Second-order bounds on the electron repulsion of HCNH⁺

HCNH⁺ is linear, in the order H–C–N–H′ along z. It has C–H = 1.10 Å, C–N = 1.14 Å and N–H′ = 1.03 Å. Ĥ is the Coulomb Hamiltonian of 8 electrons (6 more are frozen) in 9 orbitals: 4σ² 5σ² 1π⁴ of Hartree–Fock (RHF) in cc-pVDZ, and the 5 virtual combinations closest to the STO-3G space. Its rounded integrals define a finite-basis problem, not the continuum one. Energies are in Eh, with totals counted from E(RHF) = −93.167 Eh. The Fock levels are 4σ −1.174 (56% on N), 5σ −1.059 (53% on C), 1π −0.840 (63% on N), 2π −0.031 (63% on C), 6σ 0.111 (29% on H), 7σ 0.253 (36% on H′) and 8σ 0.978 (49% on C). Percentages are uncertified weights of orbitals on atoms and, below, of vectors in excitations i → a of the RHF determinant (only the largest are listed).

ψ is the lowest of 1436 ¹A₁ states (in C₂v), and A is the electron repulsion, Σ1/r_ij over pairs of the 8 active electrons (in Eh). Operators are projected on these states. Enclose ⟨A⟩ in ψ with a width quadratic in the error of the trial states φ: the normalized Møller–Plesset wavefunctions through a given order. A sharp floor under the second level may be used. Bounds are rounded outwards. Widths are taken from the printed bounds; other table entries, intermediate steps and diagnostics use unrounded values.

As exceptions, shares of the width and ratios quoted in the text come from the printed numbers. The bound s on the sine of φ's angle to ψ is rounded up.

On the ¹A₁ states, verified factorizations give A₋ = 9.94 ≤ A ≤ A₊ = 18.41. The second ¹A₁ level (95% 1π → 2π), rounded down, is β = 0.281. A verified Cholesky factorization of Ĥ − β plus a rank-one term proves that only ψ lies below it (this step needs the whole matrix, and is not timed below). Let E and a be the means in φ, r = (Ĥ − E)φ, σ = ‖r‖ and f = (A − a)φ. By Temple and Eckart, the sine of φ's angle to ψ is at most s = σ/√(σ² + (β − E)²).

For x ⊥ φ, subtracting [Ĥ, |x⟩⟨φ| − |φ⟩⟨x|] from A leaves ⟨A⟩ unchanged since ψ is an eigenstate (the hypervirial theorem). In φ, the mean becomes a′ = a − 2⟨r, x⟩ and the spread ρ = ‖f − Kx‖, where K is Ĥ − E projected off φ. Splitting ψ along and across φ then puts ⟨A⟩ between a′ ∓ 2sρ + s²(A∓ − a′ ∓ 2σ‖x‖), and solving Kx ≈ f removes the term linear in s.

Order 4 has E = −0.1252 and σ = 0.01626, so s = 0.01626/√(0.01626² + 0.4062²) ≈ 0.0400. It has a = 12.2631, ‖f‖ = 1.025 and ⟨r, f⟩ = 0.00269. On f, K has mean 1.0982 and root mean square 1.1567, so the best multiple is x = (1.0982/1.1567²) f = 0.821 f, with ρ = 1.025×√(1 − (1.0982/1.1567)²) ≈ 0.322. With x minimizing ρ among m vectors f, Kf, …:
m | ms | ρ | ‖x‖ | a′ | 2sρ | lower | upper
0 | – | 1.03 | 0 | 12.2631 | 0.0820 | 12.17 | 12.36
1 | 5 | 0.322 | 0.841 | 12.2587 | 0.0257 | 12.229 | 12.295
2 | 13 | 0.137 | 0.969 | 12.2583 | 0.0110 | 12.243 | 12.280
4 | 22 | 0.0488 | 1.01 | 12.2579 | 0.00391 | 12.250 | 12.272
8 | 33 | 0.00662 | 1.02 | 12.2576 | 0.000530 | 12.253 | 12.269
16 | 47 | 5.55×10⁻⁵ | 1.02 | 12.2576 | 4.44×10⁻⁶ | 12.253 | 12.268

At m = 8 the bounds are 12.2576 − 0.000530 − 0.00160×(2.318 + 0.033) and 12.2576 + 0.000530 + 0.00160×(6.152 + 0.033). The two terms in ρ are then 6.6% of the width, against 86% at m = 0. The last x is 33% 5σ → 7σ, 24% 4σ → 6σ and 12% 1π → 2π, and its largest contributions to a′ − a are 0.0013 (1π → 2π), −0.0012 (1π² → 2π²) and −0.0011 (4σ → 6σ).

Diagonalization gives 12.257546, from which these errors are counted. Each row uses the first m within 15% of its best width (before clipping to A's range), and the last column divides its width by 0.246, the distance from RHF's 12.504 to the uncertified true 12.258 (A₋ or A₊ marks a bound no better than that):
φ | dimension | σ | s | error of a | of the last a′ | width at m = 0 | m used | lower | upper | relative width
RHF | 1 | 0.477 | 0.862 | 0.25 | −0.085 | 8.5 | 2 | A₋ | 18.2 | 34
order 1 | 78 | 0.191 | 0.439 | 0.080 | −0.0038 | 3.6 | 4 | 11.6 | 13.6 | 8.1
order 2 | 751 | 0.0771 | 0.188 | 0.025 | −0.00012 | 1.1 | 4 | 12.14 | 12.51 | 1.5
order 3 | 1380 | 0.0348 | 0.0855 | 0.015 | 3.8×10⁻⁵ | 0.42 | 8 | 12.238 | 12.305 | 0.27
order 4 | 1436 | 0.0163 | 0.0400 | 0.0056 | 3.0×10⁻⁵ | 0.19 | 8 | 12.253 | 12.269 | 0.065
order 6 | 1436 | 0.00422 | 0.0104 | 0.0012 | 3.5×10⁻⁶ | 0.044 | 16 | 12.25729 | 12.25822 | 0.0038
order 8 | 1436 | 0.00136 | 0.00335 | 0.00031 | 2.8×10⁻⁷ | 0.015 | 16 | 12.257519 | 12.257616 | 0.00039

From order 1 to order 8, s falls 130-fold, the plain width 240-fold and the corrected one 21000-fold. The RHF value, 12.5044119, is first excluded by order 3, and order 8 proves that correlation in this space lowers ⟨A⟩ by 0.246795 to 0.246893 Eh.

Changing C–N from 1.14 Å, with new orbitals, order 8 gives:
C–N | RHF | range | s | m | ρ | a′ | lower | upper
1.00 Å | 12.98 | [10.29, 18.95] | 0.0013 | 16 | 2.1×10⁻⁵ | 12.748072 | 12.748068 | 12.748083
1.30 Å | 12.08 | [9.61, 17.75] | 0.033 | 8 | 0.0090 | 11.8087 | 11.8056 | 11.8157
1.50 Å | 11.64 | [9.28, 16.93] | 0.88 | 2 | 0.28 | 11.3 | A₋ | 16.6
1.80 Å | 11.06 | [8.9, 16.21] | no bound | – | – | – | – | –